A Landau-level droplet of six spin-polarized fermions at L = 47 with Coulomb repulsion: bounds from smaller clusters

Six spin-polarized fermions in the plane are restricted to one Landau level, with orbitals of angular momentum 0, 1, 2, … and total angular momentum L = 47, which leaves 1,540 states. A pair of relative angular momentum m (odd) has the energy V_m = (2m − 1)!!/(2m)!!, which is 1/r in the lowest level, scaled. Bound the least interaction energy E.

Bounds are rounded outwards (lower ones down, upper ones up), the certificate's constant down, and the first term of each S(x) up. Gaps come from the printed numbers.

The energy is Σ V_m n_m, where n_m ≥ 0 is the mean number of pairs with that m, so conditions on the n_m bound it from below. The m of the 15 pairs sum to 6/2 times the part of L that isn't in the centre of mass, so Σ m n_m ≤ 6·47/2 = 141, a mean m ≤ 47/5. The optimum, on the convex hull of V_m, is n₉ = 12 and n₁₁ = 3, with V₉ ≈ 0.1855 and V₁₁ ≈ 0.1682, so E ≥ 12·0.1855 + 3·0.1682 → 2.73.

The guiding-centre structure factor at wave number √x is a mean square. Averaged over directions, that says S(x) = 3 exp(x/2) + Σ n_m L_m(x) ≥ 0, with Laguerre's L_m. With the first term rounded up, that optimum has S(0.4) ≈ 3.67 + 12·(−0.492) + 3·(−0.445) ≈ −3.6. Imposing it at 19 points up to x = 5 gives 3.05, at n₅ ≈ 9.03, n₁₅ ≈ 2.80 and n₁₇ ≈ 3.17 (rounded afterwards). The rounded certificate is V_m ≥ 0.3312 − 0.0109 m + 0.103 L_m(0.4) for m = 1, 3, …, 47, so E ≥ 15·0.3312 − 0.0109·141 − 0.103·3.67 ≥ 3.05.

Clusters give another bound. Let e_k(M) be the least energy of k particles with angular momentum M. Any k of the six have the same energy per pair as the whole, and a mean internal M ≤ 47(k − 1)/5, so the lower convex hull of e_k over all M ≤ 47 bounds that energy. Only M near the mean are listed, but the hull also takes in the others, bounded by diagonalization or by the hull for k − 1.
k = 3, mean M ≤ 94/5: for M = 14 to 23, e₃ ≥ 0.6823, 0.6234, 0.6234, 0.6117, 0.5682, 0.5682, 0.5597, 0.5255, 0.5255, 0.5188. The hull rests on M = 18 and 21, so E ≥ (15/3)·[(11/15)·0.5682 + (4/15)·0.5255] ≥ 2.78.
k = 4, mean M ≤ 141/5: for M = 24 to 33, e₄ ≥ 1.305, 1.2838, 1.219, 1.219, 1.2018, 1.1857, 1.1322, 1.1322, 1.1183, 1.1052. The hull rests on M = 26 and 30, so E ≥ (15/6)·[(9/20)·1.219 + (11/20)·1.1322] ≥ 2.92.
k = 5, mean M ≤ 188/5: for M = 33 to 42, e₅ ≥ 2.2183, 2.17, 2.1172, 2.1172, 2.0879, 2.0492, 2.0353, 1.9774, 1.9774, 1.9472. The hull rests on M = 35 and 40, so E ≥ (15/10)·[(12/25)·2.1172 + (13/25)·1.9774] ≥ 3.06.

From above, the best single configuration, in the orbitals 0, 1, 10, 11, 12, 13, has n₁, n₃, …, n₁₅ ≈ 1.47, 2.08, 2.71, 2.20, 1.96, 0.84, 0.45, 0.44 and, from all its unrounded n_m, E ≤ 3.50. Diagonalization gives 0.04, 3.51, 2.69, 1.73, 1.34, 1.22, 1.10, 0.89 and E ≤ 3.21.
bound | largest matrix | E ≥ | gap/3.21 | time
pairs | 1 | 2.73 | 15% | –
pairs and S(x) | 1 | 3.05 | 5.0% | 20 ms
k = 3 | 44 | 2.78 | 13% | 20 ms
k = 4 | 411 | 2.92 | 9.0% | 0.3 s
k = 5 | 1342 | 3.06 | 4.7% | 3 s

For L = 44 to 49, the best of these methods, rerun at each L (reaching k = 5, 5, 5, 5, 5 and 4, with clusters capped at 1,600 states), put E in [3.16, 3.34], [3.13, 3.23], [3.10, 3.23], [3.06, 3.21], [3.03, 3.17], [2.99, 3.13].